Random springs in a harmonic ABAB chain: the zero-point energy

Atoms of mass 1 (A) and 1/2 (B) on the infinite ABAB chain (sites of two types alternate) have one displacement x each. An A site (1/2 of all) has 2 neighbours, and a B site has 2 neighbours. A bond costs ½K(x_i − x_j)², with K = 1, and each site has a tether x². Independently, with probability 1/3, each bond has its stiffness multiplied by 4.
Bound the quantum ground-state energy per atom, e, with ħ = 1.

Bounds and ranges, including those in percent, are rounded outwards (lower ends down, upper ends up). Gaps and other percentages come from the printed bounds.

Let ξ = 1 or 4 be the factor on a bond's stiffness, so that ξ_k = ⟨ξᵏ⟩ = 2, 6, 22, 86. With D the force-constant matrix in mass-weighted coordinates, e = ½ tr √D per atom. This is 1.187598 to 1.187599 if every ξ = 1, and 1.818433 to 1.818434 if every ξ = 4. It is jointly concave in the ξ's and, as a trace norm, jointly convex in their square roots. By Jensen's inequality, the uniform crystal with ξ = 2 gives e ≤ 1.4334, and that with ξ = 16/9 = ⟨√ξ⟩² gives e ≥ 1.3830. Raising one ξ lowers D^(−1/2), and with it the slope of e in any other, so e is also concave in the probability. Two pure domains thus give e ≥ 2/3 × 1.187598 + 1/3 × 1.818433 ≥ 1.3978.

At most μ₀ = 1 mode per atom can have ω > 0. The moments μ_k = tr Dᵏ per atom are sums over closed walks on the springs. Staying on one has the weight K(1/m_i + 1/m_j), and stepping to another at the same atom ±K/m (a tether is a spring with one end fixed). Using one bond j times brings a factor ξ_j:
μ₁ = 3 + 3ξ₁ = 9
μ₂ = 10 + 20ξ₁ + 9ξ₂ + 5ξ₁² = 124
μ₃ = 36 + 108ξ₁ + 90ξ₂ + 54ξ₁² + 27ξ₃ + 45ξ₁ξ₂ = 2142
μ₄ = 136 + 544ξ₁ + 632ξ₂ + 408ξ₁² + 360ξ₃ + 632ξ₁ξ₂ + 81ξ₄ + 180ξ₁ξ₃ + 107ξ₂² + 16ξ₁²ξ₂ = 41274

Now 2e sums ω over the modes, and μ_k sums ω²ᵏ. By Hölder's inequality, e ≤ ½√(μ₀μ₁) ≤ 1.5000 and e ≥ ½√(μ₁³/μ₂) ≥ 1.2123. Polynomials that are nonnegative for ω ≥ 0 and have no odd power beyond ω, summed over the modes, do better:
(ω − 2)²(ω − 4)²(ω² + 12ω + 44) = ω⁶ − 48ω⁴ + 1200ω² − 3456ω + 2816 ≥ 0, so 6912e ≤ 2816μ₀ + 1200μ₁ − 48μ₂ + μ₃, or e ≤ 1.4187.
ω(ω − 3)²(ω − 5)²(79ω³ + 1264ω² + 7201ω + 15360) = 79ω⁸ − 5597ω⁶ + 145549ω⁴ − 2066175ω² + 3456000ω ≥ 0, so 6912000e ≥ 2066175μ₁ − 145549μ₂ + 5597μ₃ − 79μ₄, or e ≥ 1.3419.

Such polynomials with n double roots need the moments up to μ_2n, and the best roots are Gauss nodes. The moments are exact, from an expansion in the fluctuations of ξ with the listed number of terms.
n | μ_2n/μ_(2n−1) | terms | e ≥ | e ≤ | gap/upper bound | seconds from n − 1 to n
2 | 19.3 | 48 | 1.359 | 1.415 | 4.0% | 0.002
3 | 21.3 | 128 | 1.3931 | 1.4070 | 0.99% | 0.001
4 | 22.5 | 312 | 1.40356 | 1.40559 | 0.14% | 0.002
5 | 23.3 | 712 | 1.40484 | 1.40548 | 0.046% | 0.003
6 | 23.9 | 1568 | 1.405255 | 1.405437 | 0.013% | 0.004
8 | 24.5 | 7072 | 1.405419 | 1.405429 | 0.00071% | 0.02
In all, 1.405419 ≤ e ≤ 1.405429.

The random mixture lies 0.539% to 0.541% above two pure domains. At other probabilities, with n = 15:
probability | μ₁ | μ₂ | e ≥ | e ≤ | excess over domains
0.1 | 6.9 | 66.95 | 1.253672 | 1.253673 | 0.239% to 0.240%
0.25 | 8.25 | 103.0625 | 1.351626 | 1.351627 | 0.469% to 0.470%
0.5 | 10.5 | 167.75 | 1.511656 | 1.511657 | 0.574% to 0.575%
0.75 | 12.75 | 238.0625 | 1.667380 | 1.667381 | 0.400% to 0.401%
0.9 | 14.1 | 282.95 | 1.758598 | 1.758599 | 0.185% to 0.186%